Local energies of the spin-3/2 Heisenberg chain with rhombic anisotropy and a field along z

Each site n ∈ ℤ has a spin Sₙ of length 3/2 (ħ = 1), and

H = Σₙ [Sₙ·Sₙ₊₁ − 0.25 [(Sˣₙ)² − (Sʸₙ)²] − 0.75 Sᶻₙ].

Bound the ground-state energy per site, e, by Barta's inequality with Jastrow functions.

Bounds are rounded outwards (lower ones down, upper ones and ⟨H⟩ up), but a fraction's decimal after ≈ is rounded to the nearest. Gaps come from the printed bounds.

Turning S₁, S₃, … by π about z leaves no positive off-diagonal element. The ground state is then nonnegative, so for any ψ > 0, e is an average of the local energy Hψ/ψ per site over configurations, and at least its minimum. For spins of length s and z component m, put ψ = φ Π √binomial(2s, s + m). A step from m to m ± 1 then contributes s ∓ m in place of a square root. Single and double arrows are m = ±½ and ±3/2.

For φ = 1 the local energy is 0.375 on the repeated pattern ⇑, −2.375 on ↑, −1.625 on ↓, 2.625 on ⇓, −4.625 on ⇑↓, −7.5 on ⇑⇓ and −4.875 on ⇑⇑⇓, and a search of all patterns finds nothing lower than −7.5.

For φ = Πₙ u^((Sᶻₙ)²), lowering Sᶻₙ and raising Sᶻₙ₊₁ multiplies φ by u^(−2Sᶻₙ + 2Sᶻₙ₊₁ + 2); lowering Sᶻₙ twice, by u^(−4Sᶻₙ + 4) (with the values before the move).

pattern | local energy | at u = 4/3
⇑ | 1.125 − 0.75u⁻² | 0.7031
↑ | −0.125 − 2.25u² | −4.1250
↓ | 0.625 − 2.25u² | −3.3750
⇓ | 3.375 − 0.75u⁻² | 2.9531
⇑⇓ | −2.25 − 4.5u⁻⁴ − 0.75u⁻² | −4.0957
↑↓ | −2.25 − 0.25u² − 0.5u⁴ | −4.2747
↑↑↓ | −37/24 − (11/12)u² − (1/3)u⁴ | −4.2248

Each piece of the local energy depends on at most two consecutive spins, so a configuration is a path through overlapping words, and the lowest is a cycle. The table shows a few, including the lowest from a search of them all, the pattern ↑↓, so e ≥ −1385/324 ≈ −4.2747.

For φ = Πₙ u^(Sᶻₙ) v^((Sᶻₙ)²) w^(2 SᶻₙSᶻₙ₊₁), lowering Sᶻₙ and raising Sᶻₙ₊₁ multiplies φ by v^(−2Sᶻₙ + 2Sᶻₙ₊₁ + 2) w^(−2Sᶻₙ₋₁ + 2Sᶻₙ − 2Sᶻₙ₊₁ + 2Sᶻₙ₊₂ − 2); lowering Sᶻₙ twice, by u⁻² v^(−4Sᶻₙ + 4) w^(−4Sᶻₙ₋₁ − 4Sᶻₙ₊₁).

pattern | local energy | at u = 8/7, v = 25/24, w = 7/8
⇑ | 1.125 − 0.75u⁻²v⁻²w⁻¹² | −1.5024
↑ | −0.125 − 0.25u⁻²v²w⁻⁴ − 2v²w⁻² | −3.3138
↓ | 0.625 − 2v²w⁻² − 0.25u²v²w⁻⁴ | −2.8139
⇓ | 3.375 − 0.75u²v⁻²w⁻¹² | −1.1072
⇑⇓ | −2.25 − 0.375(u⁻²v⁻²w¹² + u²v⁻²w¹²) − 4.5v⁻⁴w¹⁰ | −3.3997
↑↑↓ | −37/24 − (1/6)u⁻²v² − (2/3)v²w⁻² − (1/3)v⁴w⁻⁴ − (1/12)u²v²w⁴ | −3.3637
⇑⇑↓⇓↓ | 0.375 − 0.3u⁻²v⁻²w⁻⁴ − 1.2v⁻²w⁻⁴ − 0.6w⁻⁴ − 0.15u²v⁻²w⁻⁴ − 0.1u²v² | −3.3461
↑↑↑↓↓ | −0.025 − 0.05u⁻²v²w⁻⁴ − 0.1(u⁻²v² + u²v²) − 0.8w⁻² − 0.4(v²w⁻⁴ + v²w⁻² + v²) − 0.2v⁴w⁻² | −3.4145

With words of four spins, the search finds no cycle below the pattern ↑↑↑↓↓, so e ≥ −3.4145.

A matrix-product state of bond dimension 32 gives e ≤ −3.076. Each row below optimizes one factor for every product of z components of its type. The factors printed above were simplified, so a row of the same type can do better. A gap is the distance to −3.076 as a fraction of |e| ≈ 3.076.

products | factors | e ≥ | gap | some lowest patterns | ⟨H⟩ in ψ | time
one site, degree ≤ 2 | 2 | −4.184 | 36% | ⇑⇓, ↑↓ | −2.299 | 0.01 s
pairs, distance ≤ 1 | 3 | −3.400 | 11% | ⇑⇓, ⇑⇑↓⇓↓, ↑↑↑↓↓ | −3.033 | 0.03 s
pairs, distance ≤ 2 | 4 | −3.395 | 10% | ⇑⇓, ⇑⇑⇓↓, ↑↑↑↓↓ | −3.022 | 0.03 s
pairs, distance ≤ 3 | 5 | −3.328 | 8.2% | ⇓, ⇑⇓, ↑↑↑↓ | not computed | 0.7 s
degree ≤ 4, distance ≤ 1 | 9 | −3.324 | 8.1% | ⇑⇓, ↑↓, ⇑↓↓ | −3.025 | 0.2 s
degree ≤ 4, distance ≤ 2 | 19 | −3.240 | 5.3% | ⇓, ⇑⇓, ↑↓ | −3.051 | 2 s

So local energies and that state give −3.240 ≤ e ≤ −3.076. The lower bound comes from the optimized factors of the row “degree ≤ 4, distance ≤ 2”, by a separate certificate that is not printed. For comparison, locally translation-invariant density matrices on four spins give e ≥ −3.138 (1 s), a gap of 0.062, which is 2.6 times narrower than the 0.164 of local energies. Altogether, with those density matrices, −3.138 ≤ e ≤ −3.076.